13 repelling beads joined by 15 springs

Classical beads a to m move in three dimensions. Each of the springs ab, bc, cd, cl, cm, de, ef, eh, em, fg, hi, ij, il, im, jk has the energy r²/2, and each of the 78 pairs of beads adds 1/r, r being their distance. Springs can cross. Enclose the lowest energy E₀.

Bounds are rounded outwards (lower ones down, upper ones up), the best c down, and energies in other dimensions up. Gaps come from the printed bounds.

For any w > 0, 1/r ≥ m(w) − wr²/2 with m = (3/2)w^(1/3), and equality at w = 1/r³. Giving each pair a weight w leaves Σ m(w) plus a quadratic form in the positions, with the matrix Ω = L − L(w), where L is the springs' graph Laplacian and L(w) that of the weights. So Ω ⪰ 0 proves E₀ ≥ Σ m(w).

Equal weights. The degrees are 1, 2, 4, 2, 4, 2, 1, 2, 4, 2, 1, 2, 3, and det(λ − L) = λ(λ⁴ − 9λ³ + 25λ² − 24λ + 5)²(λ⁴ − 12λ³ + 46λ² − 66λ + 26). Its lowest nonzero root, 0.2841, must cover the eigenvalue 13w of L(w), so w = 0.02185 (rounded down) and E₀ ≥ 32.70.

Paths. There are 15, 21, 18, 12, 9, 3 pairs at graph distances D = 1, 2, 3, 4, 5, 6. Try w = c/D³. By Cauchy–Schwarz a pair's r² is at most D times the sum of r² along a shortest path, so it loads each spring there by c/D², shared equally among such paths. The loads, divided by c, are
bc ef ij: 1 + 4/4 + 5/9 + 5/16 + 5/25 + 2/36 = 3.1236
cm em im: 1 + 3/4 + 4/9 + 4/16 + 3/25 + 1/36 = 2.5922
cd cl de eh hi il: 1 + 3/4 + 3/9 + (5/2)/16 + 2/25 + (1/2)/36 = 2.3335
ab fg jk: 1 + 1/4 + 3/9 + 2/16 + 3/25 + 2/36 = 1.8839
Loads up to 1 keep Ω ⪰ 0, so c ≈ 0.3201. The unrounded c gives m ≈ 1.0261, 0.5131, 0.3420, 0.2565, 0.2052, 0.1710 and E₀ ≥ 37.76. Testing Ω directly allows c = 0.4366, for 41.87.

Free weights. E is convex in the Gram matrix of the beads, so its minimum in 12 dimensions is easy to find, and its unrounded distances give the best w, here rounded down.
pairs | D | r | w | m
ab fg jk | 1 | 1.206 | 0.57 | 1.24370
bc ef ij | 1 | 1.587 | 0.25 | 0.94494
cd cl de eh hi il | 1 | 1.400 | 0.364 | 1.07101
cm em im | 1 | 1.366 | 0.392 | 1.09779
ac eg ik | 2 | 2.793 | 0.0459 | 0.53707
bd bl df fh hj jl | 2 | 2.558 | 0.0597 | 0.58625
bm fm jm | 2 | 2.953 | 0.0388 | 0.50781
ce ci ei | 2 | 2.366 | 0.0754 | 0.63370
dh dl hl | 2 | 2.478 | 0.0656 | 0.60496
dm hm lm | 2 | 1.431 | 0.341 | 1.04796
ad al dg gh hk kl | 3 | 3.660 | 0.0204 | 0.40986
am gm km | 3 | 4.159 | 0.0139 | 0.36066
be bi cf cj ej fi | 3 | 3.824 | 0.0178 | 0.39165
ch di el | 3 | 2.797 | 0.0457 | 0.53629
ae ai cg ck ek gi | 4 | 4.984 | 0.00807 | 0.30087
bf bj fj | 4 | 5.115 | 0.00747 | 0.29322
bh dj fl | 4 | 4.384 | 0.0118 | 0.34150
af aj bg bk fk gj | 5 | 6.189 | 0.00421 | 0.24221
ah dk gl | 5 | 5.590 | 0.00572 | 0.26826
ag ak gk | 6 | 7.204 | 0.00267 | 0.20810
Ω has the diagonal 0.294, 0.951, 2.336, 0.576, 2.336, 0.951, 0.294, 0.576, 2.336, 0.951, 0.294, 0.576, 0.643, and exact elimination finds only the positive pivots 0.294, 0.322, 0.879, 0.321, 1.28, 0.632, 0.04, 0.139, 0.448, 0.431, 0.001, 0.008. So E₀ ≥ 43.888. Weights of 14 digits (0.02 s) give 43.906737, and with the best of 150 descents in 3D,
43.906737 ≤ E₀ ≤ 43.906738.

Relative to the upper bound, the gap is 26% with equal weights, 14% with paths, 4.6% with the best c and under 0.0001% with free weights. The relaxed optimum spans 2 dimensions (numerically), with Σx² = 44.9, 44.9 along its principal axes. In a ground state the form ½ Σ Ω_ij x_i·x_j of the 14-digit weights can't exceed their gap, 1×10⁻⁶. Past its lowest 3, the eigenvalues of that Ω exceed 0.055, so the squared distances from a plane sum to at most 4×10⁻⁵. In 1D the best found is 61.415.